A bulk donor with Rashba coupling, in a Zeeman field

In effective atomic units, H = ½p² + (σ_xp_y − σ_yp_x) − ½σ_z − 1/r, with Pauli matrices σ. Enclose E, the lowest level with J_z = L_z + σ_z/2 = 1/2 and even parity in z, in the 3D continuum.

Bounds, including intermediate ones, are rounded outwards (lower ones down, upper ones up). Gaps and percentages come from the printed numbers.

Without the attraction, H₀ has the lowest band ½p² − √(p_y² + p_x² + 0.5²). At its minimum the spin makes an angle with the field whose cosine is 0.5, and the energy is E₀ = −1²/2 − 0.5²/2 = −0.625.

Absorbing the coupling into a matrix gauge field costs at most (1 + 1)/2, so the diamagnetic inequality gives E ≥ −0.5 − 1 − 0.5 = −2. Giving 0.25p² to the attraction puts its lowest level in this sector, n = 1, at −0.5/0.5. Then the band of H₀ − 0.25p² starts at −1²/1 − 0.5·0.5²/2 = −1.0625. Together, E ≥ −2.0625. From above, the trial function e^(−λr) with nℓ, m, spin = 1s, 0, ↑ has ⟨H⟩ = 0.5λ² − λ − 0.5, and λ = 1 gives E ≤ −1.

To prove E ≥ ε, show that H − ε has no negative eigenvalue. For a share t of the kinetic energy, write H − ε = [t(p² + λ²)/2 − 1/r] + W. The bracket is diagonal in the Sturmians, which are Coulomb functions with the common exponent λ and ⟨1/r⟩ = 1. Its entries are tλn − 1, with n = radial nodes + ℓ + 1, so only the first few are negative. If W ≥ 0, then W ≥ WP(PWP)⁻¹PW for any projector P (Aronszajn), and with P on a few Sturmians that leaves a finite matrix. For one function φ, with w = ⟨s, Wφ⟩ on each Sturmian s, the determinant changes sign, so that one negative eigenvalue is lifted, if ⟨φ, Wφ⟩ + Σw²/(tλn − 1) < 0. Sturmians left out of a table have w = 0.

Take t = 0.43, λ = 1.8 and ε = −1.67. Then the band of H₀ − 0.215p² starts at −1²/1.14 − 0.57·0.5²/2 ≥ −0.94845. That is at least ε + tλ²/2 = −0.9734, so W ≥ 0. For the single Sturmian φ with nℓ, m, spin = 1s, 0, ↑,
  Wφ = [1.026/r + 0.05 + (σ_xp_y − σ_yp_x) − ½σ_z]φ.
The table has each operator's element between s and φ at λ = 1. By scaling, w is their sum with the weights 0.05/1.8 ≈ 0.027778, 1 and −0.5/1.8 ≈ −0.27778, plus 1.026 for s = φ.
s (nℓ, m, spin) | overlap | σ_xp_y − σ_yp_x | σ_z | w | tλn − 1 | w²/(tλn − 1)
1s, 0, ↑ | 1 | 0 | 1 | 0.77600 | −0.226 | −2.6645
2s, 0, ↑ | −√2/2 | 0 | −√2/2 | 0.17678 | 0.548 | 0.057028
2p, 1, ↓ | 0 | −1 | 0 | −1.0000 | 0.548 | 1.8248
The last column and ⟨φ, Wφ⟩ = 0.77600 add up to −0.0067 < 0. That lifts the bracket's only negative entry, so E ≥ −1.67.

A mixture φ = Σ c·s does better, at t = 0.43, λ = 1.5 and ε = −1.459. Then the band of H₀ − 0.215p² starts at −1²/1.14 − 0.57·0.5²/2 ≥ −0.94845. That covers ε + tλ²/2 = −0.97525. With ⟨X⟩ for ⟨s, Xφ⟩ at λ = 1.5,
  w = ⟨s, Wφ⟩ = 0.855·n·c + 0.334⟨1⟩ + ⟨σ_xp_y − σ_yp_x⟩ − 0.5⟨σ_z⟩.
s (nℓ, m, spin) | c | ⟨1⟩ | ⟨σ_xp_y − σ_yp_x⟩ | ⟨σ_z⟩ | w | tλn − 1 | w²/(tλn − 1)
1s, 0, ↑ | 20 | 13.33 | −7.000 | 13.33 | 7.887 | −0.355 | −175.2
2s, 0, ↑ | 0 | −8.61159 | −1.41421 | −8.61159 | 0.01531 | 0.29 | 8.1e-4
2p, 1, ↓ | 7 | 8.6667 | −21.394 | −8.6667 | −2.196 | 0.29 | 16.63
3s, 0, ↑ | −1 | −2.000 | 4.041 | −2.000 | 1.808 | 0.935 | 3.496
3p, 1, ↓ | 1 | −2.6667 | 0 | 2.6667 | 0.3410 | 0.935 | 0.12
3d, 0, ↑ | 1 | 2.000 | −5.715 | 2.000 | −3.482 | 0.935 | 12.97
4s, 0, ↑ | 0 | 1.155 | 1.000 | 1.155 | 0.8083 | 1.58 | 0.41
4p, 1, ↓ | 0 | −1.054 | 2.084 | 1.054 | 1.205 | 1.58 | 0.92
4d, 0, ↑ | 0 | −0.8165 | −1.000 | −0.8165 | −0.8645 | 1.58 | 0.47
4f, 1, ↓ | 0 | 0 | −1.897 | 0 | −1.897 | 1.58 | 2.278
Here Σ cw = 137.4 and the last column sums to −137.9. Their total is negative, so E ≥ −1.459.

Now P takes all Sturmians with n ≤ N. The upper bound is Rayleigh–Ritz's in the same shells, with its own λ, and both are checked in interval arithmetic.
N | functions | λ | t | lower | upper | gap/binding | seconds, given λ
1 | 1 | 1.8 | 0.43 | −1.67 | −1.00 | 0.82 | 0.009
2 | 3 | 1.6 | 0.42 | −1.473 | −1.388 | 0.10 | 0.008
3 | 6 | 1.7 | 0.386 | −1.4502 | −1.431 | 0.023 | 0.01
5 | 15 | 1.7 | 0.38 | −1.44318 | −1.44277 | 5.0e-4 | 0.009
7 | 28 | 1.7 | 0.383 | −1.4430274 | −1.4430204 | 8.6e-6 | 0.01
10 | 55 | 1.7 | 0.38 | −1.443025016 | −1.443025003 | 1.6e-8 | 0.01
The binding energy obeys 0.818025003 ≤ E₀ − E ≤ 0.818025016, and relative gaps use its lower end. The earlier lower bounds fall short of the best upper one by 68% (diamagnetic inequality), 76% (shared kinetic energy), 28% (one-function projection) and 2.0% (mixture).

Perturbation theory from −1/2 adds −0.5 at first order, and −1 (ℓ = 1) at second order. Its total, −2.000, is below the best lower bound by 68% of the binding energy.

Keeping only the lowest angular momenta, at N = 5 and the same λ, with t searched afresh:
max ℓ | its weight in ψ at N = 10 (uncertified) | lower | upper
0 | 0.7658 | −1.66 | −0.99
1 | 0.1975 | −1.470 | −1.401
2 | 0.0322 | −1.4497 | −1.4350
3 | 0.0038 | −1.44356 | −1.4420

The best Ritz function's moments (uncertified), with the first trial's in brackets, are ⟨1/r⟩ ≈ 1.29 (1.00), ⟨r⟩ ≈ 1.11 (1.50), ⟨σ_xp_y − σ_yp_x⟩ ≈ −0.994 (0) and ⟨σ_z⟩ ≈ 0.597 (1.00).

Varying a factor on the coupling:
factor | E₀ | binding at least | at most
0.3 | −0.5 | 0.53323 | 0.53327
0.7 | −0.5 | 0.70008 | 0.70009
1 | −0.625 | 0.81802 | 0.81803
1.4 | −1.044 | 0.89327 | 0.89328

The sector's lowest level of H + gσ_z is concave in g, and its slope is the mean ⟨σ_z⟩. So the chords between lower bounds at ±g and E ≤ −1.443025003 enclose that mean.
g | lower at g | lower at −g | mean ≥ | ≤
0.1 | −1.386001826 | −1.505247926 | 0.570 | 0.623
0.01 | −1.437077903 | −1.449024097 | 0.5947 | 0.6000
0.002 | −1.441831415 | −1.444220696 | 0.5967 | 0.5979